Which solvable potential comes closest to the soft-core Coulomb potential?

In the continuum in three dimensions, H = −½∇² + V(r) in atomic units, with V(r) = −1/√(r² + 0.25). With n radial nodes, bound the levels (n = 0, ℓ = 1), (n = 0, ℓ = 2), (n = 1, ℓ = 1) and (n = 2, ℓ = 0) by pointwise comparison with solvable potentials. Errors, in brackets, are relative to the binding energy.

Bounds are rounded outwards (lower ones down, upper ones up). Errors and the gap come from the printed numbers.

Let U be V plus the centrifugal term. If U − W ≥ c everywhere, min–max puts each level above c plus W's level, and U − W ≤ c puts it below. Each c is proved in interval arithmetic, for rounded parameters. Only some of the forms tried are listed. On each side the last is the best, leaving aside any that barely improves on a simpler one. Errors are measured from the middle of the node count's interval.

For n = 0, ℓ = 1, U = −1/√(r² + 0.25) + 1/r², and a validated node count gives −0.12089 < E < −0.12088.
- The Coulomb form, W = ½[s(s − 1)/r² − b/r], has the level ½[−b²/(2n + 2s)²]. With s = 2 and b = 1.96: W = 1/r² − 0.98/r and U − W ≥ −0.0031, tightest at r ≈ 4.3. Adding ½[−(1.96/4)²] ≈ −0.12005 gives E ≥ −0.1232 (1.9%).
- From below, the search found no gain from moving s away from 2 in the Coulomb form.
- The oscillator form, W = ½[s(s − 1)/r² + b²r²], has the level ½[b(4n + 2s + 1)]. With s = 2 and b = 0.0626: W = 1/r² + 0.00195938r² and U − W ≤ −0.2359, tightest at r ≈ 6.3. Adding ½[0.0626·5] ≈ 0.1565 gives E ≤ −0.079 (35%).
- Kratzer, with s = 2.12 and b = 2.14: W = 1.1872/r² − 1.07/r and U − W ≤ 0.00774, tightest at r ≈ 4.1. Adding ½[−(2.14/4.24)²] ≈ −0.12737 gives E ≤ −0.1196 (1.1%).
- From above, the search found no gain from moving s away from 2 in the oscillator form.
The gap is 3.0%. This is how far the two best curves lie from U:
r | 1.6 | 2.9 | 4.9 | 7.5 | 11
probability inside r | 2% | 15% | 51% | 85% | 98%
Coulomb, below | 0.01905 | 0.00122 | 0.00007 | 0.00073 | 0.00138
Kratzer, above | 0.00866 | 0.00085 | 0.00020 | 0.00144 | 0.00283

For n = 0, ℓ = 2, U = −1/√(r² + 0.25) + 3/r², and a validated node count gives −0.055256 < E < −0.055255.
- Coulomb, with s = 3 and b = 1.99: W = 3/r² − 0.995/r and U − W ≥ −0.000386, tightest at r ≈ 8.6. Adding ½[−(1.99/6)²] ≈ −0.055001 gives E ≥ −0.05539 (0.24%).
- Oscillator, with s = 3 and b = 0.0235: W = 3/r² + 0.000276125r² and U − W ≤ −0.12299, tightest at r ≈ 12. Adding ½[0.0235·7] ≈ 0.08225 gives E ≤ −0.0407 (26%).
- Kratzer, with s = 3.07 and b = 2.07: W = 3.17745/r² − 1.035/r and U − W ≤ 0.00187, tightest at r ≈ 8.9. Adding ½[−(2.07/6.14)²] ≈ −0.0568295 gives E ≤ −0.05495 (0.55%).

For n = 1, ℓ = 1, U = −1/√(r² + 0.25) + 1/r², and a validated node count gives −0.054354 < E < −0.054353.
- Coulomb, with s = 2 and b = 1.99: W = 1/r² − 0.995/r and U − W ≥ −0.00039, tightest at r ≈ 8.6. Adding ½[−(1.99/6)²] ≈ −0.05500 gives E ≥ −0.0554 (1.9%).
- Oscillator, with s = 2 and b = 0.0111: W = 1/r² + 0.000061605r² and U − W ≤ −0.07462, tightest at r ≈ 20. Adding ½[0.0111·9] ≈ 0.04995 gives E ≤ −0.0246 (55%).
- Kratzer, with s = 2.11 and b = 2.06: W = 1.17105/r² − 1.03/r and U − W ≤ 0.001415, tightest at r ≈ 10. Adding ½[−(2.06/6.22)²] ≈ −0.054843 gives E ≤ −0.05342 (1.7%).

For n = 2, ℓ = 0, U = −1/√(r² + 0.25), and a validated node count gives −0.04980 < E < −0.04979.
- Coulomb, with s = 1 and b = 1.99: W = −0.995/r and U − W ≥ −0.00039, tightest at r ≈ 8.6. Adding ½[−(1.99/6)²] ≈ −0.05500 gives E ≥ −0.0554 (11%).
- Oscillator, with s = 1 and b = 0.00596: W = 0.0000177608r² and U − W ≤ −0.0493, tightest at r ≈ 30. Adding ½[0.00596·11] ≈ 0.03278 gives E ≤ −0.0165 (67%).
- Kratzer, with s = 1.26 and b = 2.06: W = 0.1638/r² − 1.03/r and U − W ≤ 0.00149, tightest at r ≈ 9.6. Adding ½[−(2.06/6.52)²] ≈ −0.04991 gives E ≤ −0.0484 (2.8%).

By these comparisons, the step from (n = 0, ℓ = 2) up to (n = 1, ℓ = 1) is between −0.0005 and 0.0020, which leaves their order open.